Raising a lower bound with dressed operators: 5 electrons in 5 orbitals of the radical [CH2]C=[SiH2]

The radical C₂H₅Si (SMILES [CH2]C=[SiH2], with its heavy atoms numbered from the left). Bond lengths in Å: C1–C2 1.35; Si–H8 1.45. We keep 5 electrons in 5 atom-centred combinations of ROHF/def2-SVP orbitals of the doublet, and freeze the other 26. They are 1 = sp(Si→H8), 2 = s(H8), 3 = p(C1), 4 = p(C2), 5 = p(Si).

Let a_p and b_p remove an up and a down electron from orbital p, and E_pq = a_p†a_q + b_p†b_q. Then H = Σ h_pq E_pq + ½ Σ (pq|rs) (E_pq E_rs − δ_qr E_ps) is defined by these rounded integrals, with h_pq = h_qp and (pq|rs) = (qp|rs) = (rs|pq). Any others are set to zero. That can drop small repulsion integrals. With that and the rounding, this H is only a model of the active space. Energies are in millihartree.
h11 = −1435, h22 = −1509, h33 = −1125, h44 = −1328, h55 = −1287, h12 = −327, h34 = −137, h35 = 4, h45 = −80
(11|11) = 485, (11|22) = 404, (11|33) = 163, (11|44) = 238, (11|55) = 363, (22|22) = 786, (22|33) = 131, (22|44) = 184, (22|55) = 282, (33|33) = 591, (33|44) = 330, (33|55) = 169, (44|44) = 614, (44|55) = 240, (55|55) = 361
(12|12) = 14, (14|14) = 2, (15|15) = 47, (25|25) = 3, (34|34) = 7, (45|45) = 3
(11|12) = 24, (11|34) = −3, (11|45) = −3, (22|12) = 16, (22|34) = −2, (22|35) = −2, (22|45) = −4, (33|12) = −8, (33|34) = −12, (33|35) = 8, (44|12) = −9, (44|34) = −16, (44|35) = 4, (44|45) = −2, (55|12) = 2
(14|15) = −4, (15|25) = 3

E₀ is the lowest energy of this finite-basis H for 5 electrons with total spin 1/2. ⟨H⟩ is linear in the moments γ_pq = ⟨E_pq⟩ and Γ(pq|rs) = ⟨E_pq E_rs⟩ − δ_qr γ_ps, the spin-free one- and two-electron reduced density matrices (RDMs). As H is real, we can take the state to be real, with γ_pq = γ_qp and Γ(pq|rs) = Γ(rs|pq) = Γ(qp|sr). Minimizing ⟨H⟩ over all values of the moments that meet a chosen set of necessary conditions is a semidefinite program, and gives a lower bound (the variational 2-RDM method, or bootstrap).

Our operators are the excitations E_pq, the triplet excitations M_pq = √6 b_p†a_q, the singlet pairs S_pq = b_q a_p + b_p a_q, the triplet pairs T_pq = √6 a_q a_p, the hole pairs S† and T†, and c_p = √2 a_p and c†. The square roots only clear fractions. Averaging a state over all directions of its spin leaves γ and Γ unchanged, so we always do so, for trial states too. Then γ and Γ determine the averages of our operators' products, through ⟨a_p†a_q⟩ = γ_pq/2, ⟨a_p†b_r†b_s a_q⟩ = [2Γ(pq|rs) + Γ(ps|rq)]/6 and ⟨a_p†a_r†a_s a_q⟩ = [Γ(pq|rs) − Γ(ps|rq)]/6, and the same with a and b exchanged.

The N-representability conditions that we impose are:
- Sum rules, two for the number of electrons and one for the total spin: Σ γ_pp = 5, Σ_r Γ(pq|rr) = 4γ_pq and Σ Γ(pq|qp) = −4.
- The square O†O has ⟨O†O⟩ ≥ 0 for every real combination O of the operators in a chosen basis, so that their moment matrix ⟨A†B⟩ is positive semidefinite. It has a block for each type of operator, and the constant 1 counts as type E. Complete blocks give the P (S, T), Q (S†, T†) and G (E, M) conditions.

For a cubic operator O, the three-body terms cancel in the anticommutator {O†, O} = O†O + OO†, which we take as its square. So ⟨{O†, O}⟩ ≥ 0 is one more condition on the same moments (Erdahl). Cubic operators in the basis get blocks of their own, with entries ⟨{A†, B}⟩. The blocks Ec and Ma hold the products E_pq c_r (spin 1/2) and M_pq a_r (spin 3/2), and if complete they give the T2 condition. Sc and Ta hold S_pq c_r (spin 1/2) and T_pq a_r (spin 3/2), and give T1. Not all are independent, as S_pq c_r + S_qr c_p + S_rp c_q = 0.

This H is small enough to diagonalize, so we do that first. To make a trial state, we take the main kets of the exact lowest state, and optimize and round their amplitudes. This trial state, which we don't normalize, gives an upper bound. In its kets, pq creates the singlet pair a_p†b_q† + a_q†b_p†, pp creates a_p†b_p†, and a lone p creates a_p†.
ψ = 200|12 34 5⟩ + 178|22 34 5⟩ + 149|12 44 5⟩ + 145|11 34 5⟩ + 144|12 33 5⟩ + 135|22 44 5⟩ + 127|22 33 5⟩ + 107|11 33 5⟩ + 107|11 44 5⟩ − 68|12 44 3⟩ − 65|12 55 3⟩ − 64|22 44 3⟩ − 61|22 55 3⟩ − 52|11 44 3⟩ − 48|12 45 3⟩ − 47|11 55 3⟩ + 46|12 33 4⟩ − 44|22 45 3⟩ + 42|22 33 4⟩ − 41|12 55 4⟩ − 40|22 55 4⟩ + 36|11 33 4⟩ − 35|11 45 3⟩ − 30|11 55 4⟩ + 17|15 34 2⟩ + 11|15 44 2⟩ + 10|15 33 2⟩ + 3|44 55 3⟩ + 2|15 23 4⟩
Its energy is U ≈ −4963.857, and its correlation energy, counted from the determinant of its most occupied natural orbitals, is 40. The orbitals hold 0.91, 1.09, 0.99, 1.01 and 0.99 electrons, each rounded separately. By the gap we mean U minus the lower bound, and by a gain or loss a rise or fall of the lower bound. We also use E₀ to judge our progress and decide when to stop.

We start with every linear and quadratic operator in the basis. The bound is then −4966.344.

The solver's cost grows with the size of the moment matrix, so here we add dressed operators: fixed combinations of up to 6 terms, each of which takes only one row. To find candidates, we take the matrix that each cubic block would have if it were complete, as 1 − θ times its value at the minimizer plus θ times its value in ψ. We search it for small submatrices with a negative eigenvalue, and round the lowest eigenvectors of the most promising. There are three ways to use each: imposing only its own square, adding it to the basis as one operator, so that it can mix with the others in its block, and adding each of its terms separately. Each way includes the one before. At each step we try each candidate as one operator, and keep the one that gains most. Afterwards we compare the three ways for the winner and a random sample of the others. Choices are made before rounding, and ties or very near ties are broken arbitrarily. Gains, losses and computed bounds follow from the rounded gaps, so a very small gain or loss shows as zero. Moments, matrix entries, weights and other diagnostics are each rounded from unrounded values, so they can disagree in the last digits, or show as zero when small. Numbers are computed in floating point unless they are called proved. Proved bounds are rounded outwards, and the windows between them come from the printed numbers, as do percentages. By the minimizer we mean the optimal moments, taken near their analytic centre if they aren't unique.

The dual solution is a certificate: it writes ⟨H⟩ as the bound plus nonnegative terms, such as weighted squares. A term's slack is its value in ψ, so the slacks add up to the gap and show where the bound, or ψ, falls short. In a tight certificate, an operator's square can therefore have a large weight only if the operator nearly annihilates ψ. A certificate's split into squares isn't unique, so squares that we quote in different places can come from different splits. If a square averages to −v at the minimizer, forcing it up to zero should raise the bound by about kv²/2, where k is its stiffness. A new operator often gains more than that, since it allows other squares too. One extra solve gives the stiffness of every square: 1/k = gᵀ(∇²Φ)⁻¹g, where g is the gradient of that average with respect to the independent moments, and Φ = −μ Σ log det is the interior-point solver's barrier, summed over the blocks and scalar inequalities, at the central path's point with μ = gap/200.

Step 1. The gap is 2.487. We try 13 candidates, and show 5.
The minimizer has Γ(12|21) = 0.587 (0.580 in ψ; coefficient 14 in ⟨H⟩, counting every term with this moment) and Γ(15|51) = −0.536 (−0.510 in ψ; coefficient 47 in ⟨H⟩). For A = M11a2 and B = M52a5,
⟨{A†, A}⟩ = 3γ11 − 3Γ(11|11) − Γ(11|22) − 2Γ(12|21) = 0.001
⟨{A†, B}⟩ = Γ(11|55) + 2Γ(15|51) = −0.17, ⟨{B†, B}⟩ = 3γ55 − Γ(22|55) − 2Γ(25|52) − 3Γ(55|55) = 2.57
So O = A + 0.06B has ⟨{O†, O}⟩ = −0.010, against 0.0045 in ψ.
θ | O | ⟨{O†, O}⟩ | in ψ | k | kv²/2 | gain from its square | as one operator | as separate terms
0 | E51c2 − 0.8 E52c1 + 0.1 E14c1 | −0.043 | 0.016 | 790 | 0.73 | 0.385 | 0.385 | 0.461
0 | M43a4 + 0.9 M33a5 + 0.9 M44a5 − 0.4 M41a2 + 0.4 M53a5 | −0.053 | 0.0065 | 110 | 0.15 | 0.184 | 0.184 | 0.214
0 | M11a2 + 0.06 M52a5 | −0.010 | 0.0045 | 8700 | 0.44 | 0.318 | 0.318 | 0.320
0 | S15c2 − 0.8 S25c1 | −0.040 | 0.0021 | 660 | 0.53 | 0.400 | 0.400 | 0.428
0 | T34a5 − 0.6 T12a3 | −0.018 | 0.0014 | 970 | 0.16 | 0.094 | 0.094 | 0.101
We keep S15c2 − 0.8 S25c1. To see why S15c2 and S25c1 go together, note that S15c2|12 34 5⟩ = S25c1|12 34 5⟩ and S15c2|15 34 2⟩ = −2 S25c1|12 34 5⟩. In ψ, |12 34 5⟩ and |15 34 2⟩ have amplitudes 200 and 17, so they cancel in S15c2 − 0.83 S25c1. Its square averages to 0.0021 in ψ, against 0.47 for S15c2 alone.

Step 2. The gap is 2.087. We try 8 candidates, and show 4.
Slack in each block or other part of the certificate, leaving out any that rounds to zero: E 0.48, M 0.98, S 0.30, S† 0.30, Sc 0.03.
Terms with most slack, taking at most one from each block: the square of M22 − 0.86 M43 − 0.78 M21 + 0.73 M34 + … with weight 27 has 0.5; the square of E33 + 0.46 E44 + 0.2 E43 − 1.31 + … with weight 267 has 0.29; the square of S22† + 0.83 S12† − 0.14 S44† + 0.12 S55† + … with weight 40 has 0.20.
The minimizer has Γ(34|45) = 0.311 (0.278 in ψ; coefficient 0 in ⟨H⟩) and Γ(35|53) = −0.693 (−0.662 in ψ; coefficient 0 in ⟨H⟩). For A = S33c4, B = S35c4 and C = S45c3,
⟨{A†, A}⟩ = 8 − 8γ33 − 4γ44 + 4Γ(33|33) + 4Γ(33|44) = 0.117
⟨{A†, B}⟩ = −4γ35 + 4Γ(33|35) + 2Γ(35|44) = −0.151, ⟨{B†, B}⟩ = 4 − 2γ33 − 2γ44 − 2γ55 + Γ(33|44) + 2Γ(33|55) + 2Γ(35|53) + Γ(44|55) = 0.22
⟨{A†, C}⟩ = 2γ35 − 2Γ(33|35) − 2Γ(34|45) − 2Γ(35|44) = −0.413, ⟨{B†, C}⟩ = −2 + γ33 + γ44 + γ55 − Γ(33|55) + Γ(34|43) − Γ(35|53) − Γ(44|55) − Γ(45|54) = 0.53, ⟨{C†, C}⟩ = 4 − 2γ33 − 2γ44 − 2γ55 + Γ(33|44) + Γ(33|55) + 2Γ(44|55) + 2Γ(45|54) = 1.20
So O = A − 0.7B + 0.6C has ⟨{O†, O}⟩ = −0.073, against 0.0045 in ψ.
θ | O | ⟨{O†, O}⟩ | in ψ | k | kv²/2 | gain from its square | as one operator | as separate terms
0 | M51a2 − 0.06 M22a4 | −0.016 | 0.0058 | 3800 | 0.49 | 0.324 | 0.324 | 0.553
0 | S33c4 + S45c3 − S55c4 − 0.9 S35c4 − 0.1 S11c4 | −0.22 | 0.021 | 19 | 0.46 | 0.492 | 0.492 | 0.573
0 | S33c4 − 0.7 S35c4 + 0.6 S45c3 | −0.073 | 0.0045 | 150 | 0.40 | 0.381 | 0.382 | 0.509
0.7 | S33c4 + S45c3 − 0.9 S55c4 − 0.8 S35c4 | −0.19 | <0.001 | 24 | 0.43 | 0.431 | 0.431 | 0.528
We keep S33c4 + S45c3 − S55c4 − 0.9 S35c4 − 0.1 S11c4.

Step 3. The gap is 1.595. We try 16 candidates, and show 5.
The minimizer has Γ(24|42) = −0.570 (−0.558 in ψ; coefficient 0 in ⟨H⟩). For A = E41c2 and B = E42c1,
⟨{A†, A}⟩ = 2γ44 + Γ(11|22) + 2Γ(14|41) − Γ(22|44) = 0.601
⟨{A†, B}⟩ = −γ44 + Γ(12|21) − Γ(14|41) − Γ(24|42) = 0.590, ⟨{B†, B}⟩ = 2γ44 + Γ(11|22) − Γ(11|44) + 2Γ(24|42) = 0.552
So O = A − B has ⟨{O†, O}⟩ = −0.027, against 0.010 in ψ.
θ | O | ⟨{O†, O}⟩ | in ψ | k | kv²/2 | gain from its square | as one operator | as separate terms
0 | E24c3 − 0.7 E23c4 + 0.4 E13c3 + 0.4 E15c3 − 0.2 E13c5 | −0.040 | 0.024 | 140 | 0.11 | 0.041 | 0.041 | 0.043
0 | E41c2 − E42c1 | −0.027 | 0.010 | 420 | 0.15 | 0.144 | 0.144 | 0.152
0.7 | M22a5 − M43a4 + 0.9 M11a5 − 0.9 M33a5 − 0.9 M44a5 − 0.4 M53a5 | −0.13 | 0.008 | 61 | 0.52 | 0.407 | 0.407 | 0.848
0 | S24c1 − 0.8 S14c2 + 0.5 S15c2 − 0.4 S25c1 + 0.1 S22c3 | −0.043 | 0.0089 | 150 | 0.14 | 0.075 | 0.188 | 0.235
0 | S24c1 + 0.5 S12c4 | −0.0068 | 0.0026 | 7000 | 0.16 | 0.155 | 0.177 | 0.193
We keep M22a5 − M43a4 + 0.9 M11a5 − 0.9 M33a5 − 0.9 M44a5 − 0.4 M53a5. Note that M44a5|12 34 5⟩ = −M33a5|12 34 5⟩. So this ket of ψ is annihilated by M44a5 + M33a5. Its square averages to 0.34 in ψ, against 1.6 for M44a5 alone.

Step 4. The gap is 1.188. We try 15 candidates, and show 5.
Terms with most slack: the square of M43 + 0.86 M33 − 0.86 M34 − 0.51 M21 + … with weight 10 has 0.17; the square of S33c4 + S45c3 − S55c4 − 0.9 S35c4 + … with weight 5.1 has 0.13.
The minimizer has Γ(25|52) = −0.464 (−0.479 in ψ; coefficient 3 in ⟨H⟩) and Γ(12|55) = 0.965 (0.972 in ψ; coefficient 4 in ⟨H⟩). For A = M11a5, B = M22a5, C = M12a5 and D = M21a5,
⟨{A†, A}⟩ = 3γ11 − 3Γ(11|11) − Γ(11|55) − 2Γ(15|51) = 1.890
⟨{A†, B}⟩ = −Γ(11|22) − 2Γ(12|21) = −1.752, ⟨{B†, B}⟩ = 3γ22 − 3Γ(22|22) − Γ(22|55) − 2Γ(25|52) = 1.602
⟨{A†, C}⟩ = −3Γ(11|12) + Γ(12|55) − Γ(15|52) = 0.142, ⟨{B†, C}⟩ = 3γ12 − 3Γ(12|22) − 2Γ(12|55) − Γ(15|52) = −0.123, ⟨{C†, C}⟩ = 3γ11 − 2Γ(11|22) − 2Γ(11|55) − Γ(12|21) − Γ(15|51) + Γ(22|55) − Γ(25|52) = 1.258
⟨{A†, D}⟩ = 3γ12 − 3Γ(11|12) − 2Γ(12|55) − Γ(15|52) = 0.180, ⟨{B†, D}⟩ = −3Γ(12|22) + Γ(12|55) − Γ(15|52) = −0.162, ⟨{C†, D}⟩ = −3Γ(12|12) = −1.219, ⟨{D†, D}⟩ = 3γ22 − 2Γ(11|22) + Γ(11|55) − Γ(12|21) − Γ(15|51) − 2Γ(22|55) − Γ(25|52) = 1.217
So O = A + B − 0.7C − 0.7D has ⟨{O†, O}⟩ = −0.046, against 0.0066 in ψ.
θ | O | ⟨{O†, O}⟩ | in ψ | k | kv²/2 | gain from its square | as one operator | as separate terms
0 | E31c2 − E32c1 − 0.9 E51c2 + 0.7 E52c1 | −0.073 | 0.0039 | 48 | 0.13 | 0.060 | 0.060 | 0.063
0 | M11a5 + M22a5 − 0.7 M12a5 − 0.7 M21a5 | −0.046 | 0.0066 | 78 | 0.083 | 0.070 | 0.071 | 0.350
0.7 | M22a5 + 0.93 M11a5 | −0.023 | 0.0008 | 980 | 0.26 | 0.284 | 0.322 | 0.336
0.7 | S35c4 − 0.5 S45c3 | −0.022 | 0.0007 | 220 | 0.053 | 0.045 | 0.074 | 0.266
0.7 | T12a5 + 0.4 T12a3 − 0.3 T34a5 | −0.020 | 0.0007 | 1400 | 0.28 | 0.140 | 0.140 | 0.361
We keep M22a5 + 0.93 M11a5. Note that M22a5|12 34 5⟩ = −M11a5|12 34 5⟩ and M22a5|15 34 2⟩ = M11a5|12 34 5⟩. In ψ, |12 34 5⟩ and |15 34 2⟩ have amplitudes 200 and 17, so they cancel in M22a5 + 0.92 M11a5. Its square averages to 0.001 in ψ, against 1.6 for M22a5 alone.

Step 5. The gap is 0.866. We try 16 candidates, and show 5.
Slack by part: E 0.19, M 0.21, S 0.10, S† 0.12, Ma 0.10, Sc 0.15.
Terms with most slack: the square of M43 − 0.99 M34 + 0.77 M33 − 0.53 M44 + … with weight 10 has 0.13; the square of S15c2 − 0.8 S25c1 + 0.53 S33c4 + 0.53 S45c3 + … with weight 10 has 0.12.
The minimizer has Γ(14|51) = −0.134 (−0.154 in ψ; coefficient −8 in ⟨H⟩) and Γ(15|51) = −0.522 (−0.510 in ψ; coefficient 47 in ⟨H⟩). For A = S15c2, B = S14c2, C = S24c1 and D = S25c1,
⟨{A†, A}⟩ = 4 − 2γ11 − 2γ22 − 2γ55 + Γ(11|22) + 2Γ(11|55) + 2Γ(15|51) + Γ(22|55) = 0.446
⟨{A†, B}⟩ = −2γ45 + 2Γ(11|45) + 2Γ(14|51) + Γ(22|45) = 0.034, ⟨{B†, B}⟩ = 4 − 2γ11 − 2γ22 − 2γ44 + Γ(11|22) + 2Γ(11|44) + 2Γ(14|41) + Γ(22|44) = 0.596
⟨{A†, C}⟩ = γ45 − Γ(11|45) − Γ(14|51) − Γ(22|45) − Γ(24|52) = −0.013, ⟨{B†, C}⟩ = −2 + γ11 + γ22 + γ44 − Γ(11|44) + Γ(12|21) − Γ(14|41) − Γ(22|44) − Γ(24|42) = 0.579, ⟨{C†, C}⟩ = 4 − 2γ11 − 2γ22 − 2γ44 + Γ(11|22) + Γ(11|44) + 2Γ(22|44) + 2Γ(24|42) = 0.579
⟨{A†, D}⟩ = −2 + γ11 + γ22 + γ55 − Γ(11|55) + Γ(12|21) − Γ(15|51) − Γ(22|55) − Γ(25|52) = 0.574, ⟨{B†, D}⟩ = γ45 − Γ(11|45) − Γ(14|51) − Γ(22|45) − Γ(24|52) = −0.013, ⟨{C†, D}⟩ = −2γ45 + Γ(11|45) + 2Γ(22|45) + 2Γ(24|52) = −0.008, ⟨{D†, D}⟩ = 4 − 2γ11 − 2γ22 − 2γ55 + Γ(11|22) + Γ(11|55) + 2Γ(22|55) + 2Γ(25|52) = 0.738
So O = A − 0.8B + 0.7C − 0.7D has ⟨{O†, O}⟩ = −0.059, against 0.025 in ψ.
θ | O | ⟨{O†, O}⟩ | in ψ | k | kv²/2 | gain from its square | as one operator | as separate terms
0 | E51c2 − 0.8 E41c2 + 0.8 E42c1 − 0.8 E52c1 | −0.066 | 0.0091 | 29 | 0.063 | 0.039 | 0.039 | 0.045
0.7 | M11a5 − 0.9 M12a5 − 0.9 M21a5 + 0.9 M22a5 + 0.4 M11a4 + 0.4 M22a4 | −0.052 | 0.0046 | 27 | 0.037 | 0.019 | 0.026 | 0.087
0 | S15c2 − 0.8 S14c2 + 0.7 S24c1 − 0.7 S25c1 | −0.059 | 0.025 | 37 | 0.064 | 0.038 | 0.057 | 0.075
0 | S44c3 + 0.5 S33c5 | −0.0067 | 0.0021 | 1600 | 0.036 | 0.036 | 0.037 | 0.056
0.7 | T12a5 + 0.6 T12a4 + 0.2 T12a3 | −0.016 | 0.0016 | 470 | 0.060 | 0.035 | 0.035 | 0.074
We keep S15c2 − 0.8 S14c2 + 0.7 S24c1 − 0.7 S25c1. Note that (S24c1)†|12 34 5⟩ = (S14c2)†|12 34 5⟩ and (S24c1)†|12 45 3⟩ = −(S14c2)†|12 34 5⟩. In ψ, |12 34 5⟩ and |12 45 3⟩ have amplitudes 200 and −48, so they cancel in the adjoint of S24c1 − 1.2 S14c2. Its square averages to 0.042 in ψ, against 0.57 for S24c1 alone.

Step 6. The gap is 0.809. We try 16 candidates, and show 6.
The minimizer has Γ(22|22) = 0.4990 (0.5011 in ψ). For A = S22c1 and B = S55c1,
⟨{A†, A}⟩ = 8 − 4γ11 − 8γ22 + 4Γ(11|22) + 4Γ(22|22) = 0.0001
⟨{A†, B}⟩ = 4Γ(25|25) = −0.021, ⟨{B†, B}⟩ = 8 − 4γ11 − 8γ55 + 4Γ(11|55) + 4Γ(55|55) = 0.34
So O = A + 0.06B has ⟨{O†, O}⟩ = −0.0012, against 0.0010 in ψ.
θ | O | ⟨{O†, O}⟩ | in ψ | k | kv²/2 | gain from its square | as one operator | as separate terms
0.7 | E51c2 − 0.8 E31c2 − 0.8 E52c1 + 0.72 E32c1 | −0.030 | 0.0020 | 30 | 0.014 | 0.015 | 0.015 | 0.021
0 | M31a4 + 0.9 M32a4 − 0.7 M32a3 − 0.5 M31a3 − 0.4 M32a5 − 0.27 M31a5 | −0.025 | 0.11 | 10 | 0.003 | 0.001 | 0.001 | 0.001
0.7 | M34a5 + M43a5 + M53a4 − 0.8 M43a4 − 0.17 M33a5 − 0.15 M53a5 | −0.024 | 0.0034 | 93 | 0.027 | 0.024 | 0.027 | 0.140
0 | M43a4 + 0.6 M33a5 + 0.5 M44a5 + 0.28 M53a5 | −0.0048 | 0.0018 | 17000 | 0.20 | 0.101 | 0.108 | 0.118
0 | S22c1 + 0.06 S55c1 | −0.0012 | 0.0010 | 59000 | 0.042 | 0.041 | 0.041 | 0.055
0.7 | T12a5 + 0.3 T12a3 | −0.0029 | 0.00043 | 5000 | 0.021 | 0.022 | 0.022 | 0.033
We keep M43a4 + 0.6 M33a5 + 0.5 M44a5 + 0.28 M53a5.

Step 7. The gap is 0.701. We try 19 candidates, and show 5.
The minimizer has Γ(34|45) = 0.300 (0.278 in ψ; coefficient 0 in ⟨H⟩) and γ35 = −0.016 (−0.010 in ψ; coefficient 8 in ⟨H⟩). For A = S33c4, B = S45c3 and C = S35c4,
⟨{A†, A}⟩ = 8 − 8γ33 − 4γ44 + 4Γ(33|33) + 4Γ(33|44) = 0.119
⟨{A†, B}⟩ = 2γ35 − 2Γ(33|35) − 2Γ(34|45) − 2Γ(35|44) = −0.365, ⟨{B†, B}⟩ = 4 − 2γ33 − 2γ44 − 2γ55 + Γ(33|44) + Γ(33|55) + 2Γ(44|55) + 2Γ(45|54) = 1.049
⟨{A†, C}⟩ = −4γ35 + 4Γ(33|35) + 2Γ(35|44) = −0.188, ⟨{B†, C}⟩ = −2 + γ33 + γ44 + γ55 − Γ(33|55) + Γ(34|43) − Γ(35|53) − Γ(44|55) − Γ(45|54) = 0.565, ⟨{C†, C}⟩ = 4 − 2γ33 − 2γ44 − 2γ55 + Γ(33|44) + 2Γ(33|55) + 2Γ(35|53) + Γ(44|55) = 0.32
So O = A + 0.5B − 0.3C has ⟨{O†, O}⟩ = −0.012, against 0.0024 in ψ.
θ | O | ⟨{O†, O}⟩ | in ψ | k | kv²/2 | gain from its square | as one operator | as separate terms
0.7 | E51c2 − 0.8 E52c1 − 0.7 E31c2 + 0.7 E32c1 | −0.025 | 0.0017 | 23 | 0.007 | 0.005 | 0.005 | 0.009
0.7 | S33c4 − S33c5 + S44c5 − 0.9 S35c4 + 0.8 S45c3 | −0.10 | 0.001 | 5.3 | 0.027 | 0.021 | 0.026 | 0.135
0.7 | S33c5 + S35c4 − S44c5 − 0.5 S45c3 | −0.048 | 0.0031 | 8.8 | 0.010 | 0.011 | 0.014 | 0.097
0 | S33c4 + 0.5 S45c3 − 0.3 S35c4 | −0.012 | 0.0024 | 1100 | 0.079 | 0.060 | 0.119 | 0.120
0.7 | T34a5 − 0.2 T12a4 | −0.0025 | 0.00018 | 1900 | 0.006 | 0.005 | 0.005 | 0.005
We keep S33c4 + 0.5 S45c3 − 0.3 S35c4.

Step 8. The gap is 0.582. We try 19 candidates, and show 5.
Slack by part: E 0.13, M 0.07, S 0.10, S† 0.11, Ma 0.07, Sc 0.10.
Terms with most slack: the square of S15c2 − 0.8 S25c1 + 0.36 S33c4 + 0.25 S45c3 + … with weight 23 has 0.08; the square of S12† + 0.89 S22† + 0.36 S11† − 0.11 S44† + … with weight 60 has 0.07.
The minimizer has Γ(22|22) = 0.4990 (0.5011 in ψ). For A = S22c1 and B = S55c1,
⟨{A†, A}⟩ = 8 − 4γ11 − 8γ22 + 4Γ(11|22) + 4Γ(22|22) = 0.0001
⟨{A†, B}⟩ = 4Γ(25|25) = −0.022, ⟨{B†, B}⟩ = 8 − 4γ11 − 8γ55 + 4Γ(11|55) + 4Γ(55|55) = 0.34
So O = A + 0.06B has ⟨{O†, O}⟩ = −0.0013, against 0.0010 in ψ.
θ | O | ⟨{O†, O}⟩ | in ψ | k | kv²/2 | gain from its square | as one operator | as separate terms
0 | E25c5 + 0.7 E24c4 + 0.46 E15c4 + 0.4 E13c4 + 0.3 E14c5 − 0.2 E15c5 | −0.0062 | 0.013 | 170 | 0.003 | 0.002 | 0.002 | 0.002
0 | M31a4 + 0.9 M32a4 − 0.7 M32a3 − 0.5 M31a3 − 0.4 M32a5 − 0.3 M31a5 | −0.025 | 0.11 | 7.0 | 0.002 | 0.002 | 0.002 | 0.002
0.7 | M51a2 + 0.1 M31a2 − 0.1 M41a2 − 0.01 M22a4 | −0.0013 | 0.00026 | 13000 | 0.011 | 0.012 | 0.040 | 0.095
0 | S22c1 + 0.06 S55c1 | −0.0013 | 0.0010 | 66000 | 0.056 | 0.048 | 0.048 | 0.067
0.7 | T34a5 + 0.4 T12a5 − 0.2 T12a4 | −0.0013 | 0.00018 | 1800 | 0.002 | 0.002 | 0.002 | 0.004
We keep S22c1 + 0.06 S55c1.

Step 9. The gap is 0.534. We try 16 candidates, and show 5.
The minimizer has Γ(12|55) = 0.964 (0.972 in ψ; coefficient 4 in ⟨H⟩) and Γ(12|45) = 0.353 (0.333 in ψ; coefficient 0 in ⟨H⟩). For A = S55c2, B = S55c1, C = S45c1 and D = S45c2,
⟨{A†, A}⟩ = 8 − 4γ22 − 8γ55 + 4Γ(22|55) + 4Γ(55|55) = 0.353
⟨{A†, B}⟩ = −4γ12 + 4Γ(12|55) = −0.054, ⟨{B†, B}⟩ = 8 − 4γ11 − 8γ55 + 4Γ(11|55) + 4Γ(55|55) = 0.343
⟨{A†, C}⟩ = 2Γ(12|45) = 0.705, ⟨{B†, C}⟩ = −4γ45 + 2Γ(11|45) + 4Γ(45|55) = −0.098, ⟨{C†, C}⟩ = 4 − 2γ11 − 2γ44 − 2γ55 + Γ(11|44) + Γ(11|55) + 2Γ(44|55) + 2Γ(45|54) = 1.40
⟨{A†, D}⟩ = −4γ45 + 2Γ(22|45) + 4Γ(45|55) = 0.034, ⟨{B†, D}⟩ = 2Γ(12|54) = 0.687, ⟨{C†, D}⟩ = −2γ12 + Γ(12|44) + Γ(12|55) = 0.000, ⟨{D†, D}⟩ = 4 − 2γ22 − 2γ44 − 2γ55 + Γ(22|44) + Γ(22|55) + 2Γ(44|55) + 2Γ(45|54) = 1.42
So O = A + 0.9B − 0.4C − 0.4D has ⟨{O†, O}⟩ = −0.030, against 0.038 in ψ.
θ | O | ⟨{O†, O}⟩ | in ψ | k | kv²/2 | gain from its square | as one operator | as separate terms
0.7 | E51c1 − E52c2 − 0.8 E51c2 + 0.8 E52c1 | −0.021 | 0.0022 | 53 | 0.012 | 0.011 | 0.011 | 0.011
0.7 | S25c1 − 0.9 S11c5 − 0.9 S15c2 + 0.9 S22c5 | −0.045 | 0.0036 | 12 | 0.012 | 0.011 | 0.014 | 0.018
0 | S55c2 + 0.9 S55c1 − 0.4 S45c1 − 0.4 S45c2 | −0.030 | 0.038 | 29 | 0.013 | 0.006 | 0.043 | 0.069
0 | S44c3 + 0.5 S44c5 | −0.0047 | 0.0018 | 2100 | 0.023 | 0.023 | 0.041 | 0.050
0 | S55c3 + 0.5 S44c5 | −0.0049 | 0.0022 | 1600 | 0.019 | 0.021 | 0.031 | 0.038
We keep S55c2 + 0.9 S55c1 − 0.4 S45c1 − 0.4 S45c2. Note that (S55c1)†|22 44 3⟩ = −2 (S45c2)†|12 34 5⟩. These kets have amplitudes −64 and 200 in ψ, so they cancel in the adjoint of S55c1 − 0.64 S45c2. Its square averages to 0.067 in ψ, against 0.34 for S55c1 alone.

Step 10. The gap is 0.491. We try 15 candidates, and show 5.
The minimizer has Γ(45|54) = −0.237 (−0.248 in ψ; coefficient 3 in ⟨H⟩). For A = T34a5 and B = T12a4,
⟨{A†, A}⟩ = 6 − 3γ33 − 3γ44 − 3γ55 + Γ(33|44) + Γ(33|55) − Γ(34|43) − Γ(35|53) + Γ(44|55) − Γ(45|54) = −0.00013
⟨{A†, B}⟩ = −Γ(13|25) + Γ(15|23) = 0.0016, ⟨{B†, B}⟩ = 6 − 3γ11 − 3γ22 − 3γ44 + Γ(11|22) + Γ(11|44) − Γ(12|21) − Γ(14|41) + Γ(22|44) − Γ(24|42) = 0.006
So O = A − 0.2B has ⟨{O†, O}⟩ = −0.00053, against 0.00018 in ψ.
θ | O | ⟨{O†, O}⟩ | in ψ | k | kv²/2 | gain from its square | as one operator | as separate terms
0 | S44c3 + 0.5 S44c5 | −0.0051 | 0.0018 | 2100 | 0.027 | 0.027 | 0.045 | 0.054
0 | S33c2 − 0.65 S34c1 + 0.6 S35c1 + 0.4 S55c2 − 0.3 S45c2 − 0.13 S33c1 | −0.027 | 0.083 | 11 | 0.004 | 0.003 | 0.011 | 0.027
0.7 | S11c5 − S22c5 − S25c1 + 0.8 S15c2 | −0.039 | 0.0038 | 10 | 0.008 | 0.009 | 0.010 | 0.013
0 | T34a5 − 0.2 T12a4 | −0.00053 | 0.00018 | 1800 | <0.001 | 0.001 | 0.001 | 0.001
0 | T34a5 + 0.8 T12a5 − 0.4 T12a4 | −0.0015 | 0.00057 | 480 | 0.001 | 0.001 | 0.001 | 0.001
We keep S44c3 + 0.5 S44c5.

Step 11. The gap is 0.446. We try 15 candidates, and show 6.
The minimizer has Γ(45|54) = −0.236 (−0.248 in ψ; coefficient 3 in ⟨H⟩) and Γ(25|52) = −0.469 (−0.479 in ψ; coefficient 3 in ⟨H⟩). For A = T34a5, B = T12a5, C = T12a3 and D = T12a4,
⟨{A†, A}⟩ = 6 − 3γ33 − 3γ44 − 3γ55 + Γ(33|44) + Γ(33|55) − Γ(34|43) − Γ(35|53) + Γ(44|55) − Γ(45|54) = −0.0014
⟨{A†, B}⟩ = Γ(13|24) − Γ(14|23) = −0.0002, ⟨{B†, B}⟩ = 6 − 3γ11 − 3γ22 − 3γ55 + Γ(11|22) + Γ(11|55) − Γ(12|21) − Γ(15|51) + Γ(22|55) − Γ(25|52) = 0.0000
⟨{A†, C}⟩ = Γ(14|25) − Γ(15|24) = −0.0012, ⟨{B†, C}⟩ = −3γ35 + Γ(11|35) − Γ(13|51) + Γ(22|35) − Γ(23|52) = −0.0036, ⟨{C†, C}⟩ = 6 − 3γ11 − 3γ22 − 3γ33 + Γ(11|22) + Γ(11|33) − Γ(12|21) − Γ(13|31) + Γ(22|33) − Γ(23|32) = 0.005
⟨{A†, D}⟩ = −Γ(13|25) + Γ(15|23) = 0.0022, ⟨{B†, D}⟩ = −3γ45 + Γ(11|45) − Γ(14|51) + Γ(22|45) − Γ(24|52) = 0.0014, ⟨{C†, D}⟩ = −3γ34 + Γ(11|34) − Γ(13|41) + Γ(22|34) − Γ(23|42) = 0.001, ⟨{D†, D}⟩ = 6 − 3γ11 − 3γ22 − 3γ44 + Γ(11|22) + Γ(11|44) − Γ(12|21) − Γ(14|41) + Γ(22|44) − Γ(24|42) = 0.007
So O = A + 0.9B + 0.6C − 0.4D has ⟨{O†, O}⟩ = −0.0074, against 0.0027 in ψ.
θ | O | ⟨{O†, O}⟩ | in ψ | k | kv²/2 | gain from its square | as one operator | as separate terms
0 | M31a2 + 0.8 M41a2 + 0.6 M51a2 − 0.44 M22a5 − 0.4 M11a5 | −0.012 | 0.0078 | 59 | 0.004 | 0.001 | 0.007 | 0.020
0 | M12a5 + M21a5 − 0.17 M11a5 | −0.0032 | 0.00059 | 3700 | 0.019 | 0.016 | 0.016 | 0.019
0.7 | S25c1 − 0.9 S15c2 − 0.8 S11c5 + 0.8 S22c5 + 0.4 S13c2 − 0.4 S23c1 | −0.061 | 0.0019 | 13 | 0.024 | 0.016 | 0.019 | 0.051
0 | S22c1 + 0.03 S55c1 | −0.00024 | 0.00026 | 330000 | 0.010 | 0.009 | 0.012 | 0.012
0 | T34a5 − 0.2 T12a4 | −0.0020 | 0.00018 | 1900 | 0.004 | 0.005 | 0.005 | 0.007
0 | T34a5 + 0.9 T12a5 + 0.6 T12a3 − 0.4 T12a4 | −0.0074 | 0.0027 | 170 | 0.005 | 0.005 | 0.005 | 0.012
We keep S25c1 − 0.9 S15c2 − 0.8 S11c5 + 0.8 S22c5 + 0.4 S13c2 − 0.4 S23c1.

Step 12. The gap is 0.427. We try 15 candidates, and show 4.
Slack by part: E 0.092, M 0.059, S 0.036, S† 0.013, Ma 0.070, Sc 0.157.
Terms with most slack: the square of S15c2 − 0.81 S25c1 + 0.32 S33c4 − 0.27 S44c3 + … with weight 23 has 0.07; the square of M21 − 0.94 M12 − 0.86 M22 + 0.77 M11 + … with weight 25 has 0.05.
The minimizer has Γ(55|55) = 0.0767 (0.0790 in ψ) and Γ(12|55) = 0.965 (0.972 in ψ; coefficient 4 in ⟨H⟩). For A = E25c5, B = E24c4, C = E23c3 and D = E15c5,
⟨{A†, A}⟩ = γ22 − Γ(22|55) + Γ(55|55) = 0.08391
⟨{A†, B}⟩ = Γ(45|45) = 0.05925, ⟨{B†, B}⟩ = γ22 − Γ(22|44) + Γ(44|44) = 0.32148
⟨{A†, C}⟩ = Γ(35|35) = −0.02531, ⟨{B†, C}⟩ = Γ(34|34) = 0.26669, ⟨{C†, C}⟩ = γ22 − Γ(22|33) + Γ(33|33) = 0.29847
⟨{A†, D}⟩ = γ12 − Γ(12|55) = 0.0129, ⟨{B†, D}⟩ = 0, ⟨{C†, D}⟩ = 0, ⟨{D†, D}⟩ = γ11 − Γ(11|55) + Γ(55|55) = 0.086
So O = A − 0.95B + 0.94C − 0.15D has ⟨{O†, O}⟩ = −0.00063, against 0.0011 in ψ.
θ | O | ⟨{O†, O}⟩ | in ψ | k | kv²/2 | gain from its square | as one operator | as separate terms
0 | E25c5 − 0.95 E24c4 + 0.94 E23c3 − 0.15 E15c5 | −0.00063 | 0.0011 | 18000 | 0.004 | 0.003 | 0.003 | 0.005
0 | S22c1 + 0.03 S55c1 | −0.00025 | 0.00026 | 350000 | 0.011 | 0.010 | 0.014 | 0.014
0.7 | S55c4 + 0.9 S55c3 + 0.3 S33c5 + 0.2 S34c5 + 0.1 S44c5 | −0.024 | 0.0011 | 41 | 0.012 | 0.010 | 0.022 | 0.061
0.7 | S55c4 + 0.9 S55c3 + 0.4 S33c5 + 0.2 S34c5 | −0.025 | 0.0011 | 39 | 0.012 | 0.010 | 0.021 | 0.055
We keep S55c4 + 0.9 S55c3 + 0.3 S33c5 + 0.2 S34c5 + 0.1 S44c5.

Step 13. The gap is 0.405. We try 17 candidates, and show 5.
θ | O | ⟨{O†, O}⟩ | in ψ | k | kv²/2 | gain from its square | as one operator | as separate terms
0.7 | E51c2 − 0.8 E52c1 − 0.53 E31c2 + 0.5 E32c1 | −0.0088 | 0.00048 | 69 | 0.003 | 0.002 | 0.002 | 0.010
0 | S22c1 + 0.03 S55c1 | −0.00029 | 0.00026 | 420000 | 0.018 | 0.012 | 0.018 | 0.018
0 | S33c1 + 0.7 S55c1 + 0.5 S35c2 − 0.5 S44c1 − 0.32 S34c2 − 0.3 S45c1 | −0.026 | 0.034 | 23 | 0.008 | 0.004 | 0.006 | 0.045
0.7 | S15c2 − 0.67 S25c1 − 0.5 S13c2 + 0.44 S23c1 − 0.42 S11c5 + 0.42 S22c5 | −0.012 | 0.0009 | 42 | 0.003 | 0.003 | 0.012 | 0.030
0.7 | S15c2 − 0.8 S25c1 − 0.55 S13c2 + 0.5 S23c1 | −0.010 | 0.0004 | 59 | 0.003 | 0.003 | 0.012 | 0.028
We keep S22c1 + 0.03 S55c1.

Step 14. The gap is 0.387. We try 16 candidates, and show 5.
θ | O | ⟨{O†, O}⟩ | in ψ | k | kv²/2 | gain from its square | as one operator | as separate terms
0 | S24c1 − 0.9 S11c4 + 0.9 S22c4 − 0.7 S14c2 | −0.026 | 0.0090 | 4.0 | 0.001 | 0.001 | 0.001 | 0.037
0 | S33c2 − S44c2 + S55c2 + 0.2 S35c1 | −0.012 | 0.012 | 130 | 0.009 | 0.009 | 0.018 | 0.027
0 | S15c2 − 0.78 S25c1 + 0.02 S22c4 | −0.00092 | 0.0018 | 23000 | 0.010 | 0.010 | 0.025 | 0.027
0 | T12a5 − 0.8 T34a5 − 0.4 T12a4 + 0.3 T12a3 | −0.0030 | 0.0011 | 710 | 0.003 | 0.002 | 0.002 | 0.009
0.7 | T34a5 + 0.1 T12a4 | −0.00093 | 0.00018 | 6400 | 0.003 | 0.003 | 0.003 | 0.003
We keep S15c2 − 0.78 S25c1 + 0.02 S22c4.

Step 15. The gap is 0.362. We try 16 candidates, and show 6.
θ | O | ⟨{O†, O}⟩ | in ψ | k | kv²/2 | gain from its square | as one operator | as separate terms
0.7 | E51c2 − 0.74 E52c1 − 0.6 E31c2 + 0.54 E32c1 + 0.4 E51c1 − 0.4 E52c2 | −0.013 | 0.0010 | 43 | 0.004 | 0.003 | 0.003 | 0.007
0 | M12a5 + M21a5 − 0.6 M44a5 − 0.5 M33a5 + 0.18 M22a5 − 0.13 M53a5 | −0.011 | 0.012 | 13 | 0.001 | 0.000 | 0.009 | 0.017
0.7 | M12a5 + M21a5 − 0.22 M44a5 + 0.18 M22a5 − 0.17 M33a5 − 0.05 M53a5 | −0.0075 | 0.0017 | 100 | 0.003 | 0.001 | 0.008 | 0.017
0 | S33c1 − S44c1 + S55c1 + 0.2 S35c2 | −0.011 | 0.012 | 130 | 0.008 | 0.006 | 0.009 | 0.021
0 | S24c1 − 0.9 S11c4 + 0.9 S22c4 − 0.7 S14c2 | −0.030 | 0.0090 | 5.3 | 0.002 | 0.000 | 0.003 | 0.012
0 | S33c2 − S44c2 + S55c2 + 0.2 S35c1 | −0.011 | 0.012 | 130 | 0.008 | 0.006 | 0.015 | 0.024
We keep S33c2 − S44c2 + S55c2 + 0.2 S35c1.

Step 16. The gap is 0.347. We try 15 candidates, and show 4.
θ | O | ⟨{O†, O}⟩ | in ψ | k | kv²/2 | gain from its square | as one operator | as separate terms
0.7 | E51c2 − 0.8 E31c2 − 0.8 E52c1 + 0.73 E32c1 | −0.029 | 0.0016 | 25 | 0.011 | 0.008 | 0.008 | 0.012
0.7 | M22a5 + 0.93 M11a5 − 0.8 M34a5 − 0.8 M43a5 − 0.8 M53a4 | −0.035 | 0.0027 | 6.8 | 0.004 | 0.001 | 0.002 | 0.016
0 | S11c5 − S22c5 − 0.4 S15c2 | −0.0050 | 0.00076 | 1600 | 0.020 | 0.014 | 0.023 | 0.028
0 | T12a5 + 0.7 T12a3 − 0.6 T12a4 | −0.0083 | 0.0037 | 200 | 0.007 | 0.003 | 0.003 | 0.015
We keep S11c5 − S22c5 − 0.4 S15c2.

Step 17. The gap is 0.324. We try 14 candidates, and show 6.
θ | O | ⟨{O†, O}⟩ | in ψ | k | kv²/2 | gain from its square | as one operator | as separate terms
0 | M12a5 + M21a5 − 0.36 M44a5 − 0.28 M33a5 − 0.17 M11a5 − 0.08 M53a5 | −0.0031 | 0.0037 | 29 | <0.001 | 0.000 | 0.002 | 0.010
0.7 | M12a5 + M21a5 + 0.54 M34a5 + 0.54 M43a5 + 0.54 M53a4 − 0.17 M11a5 | −0.0084 | 0.0017 | 14 | <0.001 | 0.000 | 0.000 | 0.014
0 | S35c4 − 0.5 S45c3 | −0.0031 | 0.00066 | 1100 | 0.005 | 0.005 | 0.014 | 0.015
0 | S24c1 − 0.8 S11c4 + 0.8 S22c4 − 0.7 S14c2 | −0.021 | 0.0080 | 7.0 | 0.002 | 0.000 | 0.008 | 0.021
0.7 | S11c4 − S22c4 − 0.7 S24c1 + 0.34 S14c2 | −0.015 | 0.0037 | 13 | 0.001 | 0.000 | 0.010 | 0.021
0 | S45c3 + 0.67 S34c5 | −0.0013 | 0.00038 | 5200 | 0.004 | 0.004 | 0.015 | 0.015
We keep S45c3 + 0.67 S34c5.

Step 18. The gap is 0.309. We try 12 candidates, and show 4.
Slack by part: E 0.072, M 0.057, S 0.014, S† 0.009, Ma 0.031, Sc 0.126.
θ | O | ⟨{O†, O}⟩ | in ψ | k | kv²/2 | gain from its square | as one operator | as separate terms
0 | E42c1 − 0.9 E41c2 + 0.1 E32c2 | −0.0090 | 0.0078 | 270 | 0.011 | 0.008 | 0.008 | 0.008
0 | S24c1 − 0.9 S14c2 + 0.08 S11c3 | −0.0085 | 0.0088 | 270 | 0.010 | 0.007 | 0.013 | 0.022
0.7 | S11c3 − 0.95 S22c3 + 0.7 S24c1 − 0.6 S14c2 − 0.34 S23c1 | −0.024 | 0.0039 | 8.9 | 0.003 | 0.000 | 0.001 | 0.028
0.7 | T34a5 − 0.2 T12a3 | −0.00060 | 0.00016 | 52000 | 0.009 | 0.010 | 0.010 | 0.010
We keep S24c1 − 0.9 S14c2 + 0.08 S11c3.

With 18 dressed operators, the bound is −4964.153 and the gap is 0.296. We stop here to keep the program small. The operators' squares alone would leave a gap of 0.586, and their separate terms (34 operators) would leave 0.234.
For comparison, a greedy search with up to 18 plain operators, which also adds many operators at once and prunes them, picks these, with the gap after each: S12c5 and S15c2 → 2.059; T12a5 → 1.593; S45c3 and S55c4 → 1.125; T34a5 → 0.939; S34c5 → 0.826; S33c4 → 0.626; S14c2 → 0.561; T12a3 → 0.513; S11c4 → 0.478; S44c3 and S44c5 → 0.354; S22c4 → 0.340; S22c5 → 0.323; S13c2, S23c1 and S24c1 → 0.299.

Completing every cubic block would leave a gap of 0.089.

The sum-of-squares certificate for the conditions that we chose, rounded to rational numbers and verified in exact arithmetic, proves E₀ ≥ −4964.153. These are some of its main squares:
weight | operator | slack
271 | E33 + 0.38 E44 + 0.27 E22 − 1.84 + … | 0.038
241 | E11 + 0.55 E21 − 0.46 E12 − 0.98 + … | 0.014
158 | E44 + 0.35 E22 − 0.33 E43 − 1.31 + … | 0.021
29 | M21 − 0.89 M12 − 0.84 M22 + 0.74 M11 + … | 0.048
26 | S34 − 0.95 S44 − 0.56 S33 + 0.43 S45 + … | 0.005
22 | S12† + 0.74 S22† + 0.48 S11† + 0.18 S55† + … | 0.005
The sum E33 + E44 counts the electrons in p(C1) and p(C2) together, and that number fluctuates much less than its parts: its variance is 0.085 in ψ, against 0.33 for E44 alone.

With the trial state, we have proved −4964.153 ≤ E₀ ≤ −4963.857, a window of 0.296, or 0.74% of ψ's correlation energy. Our earlier diagonalization gave E₀ ≈ −4963.906, so the lower bound is off by 0.247 and the upper by 0.049.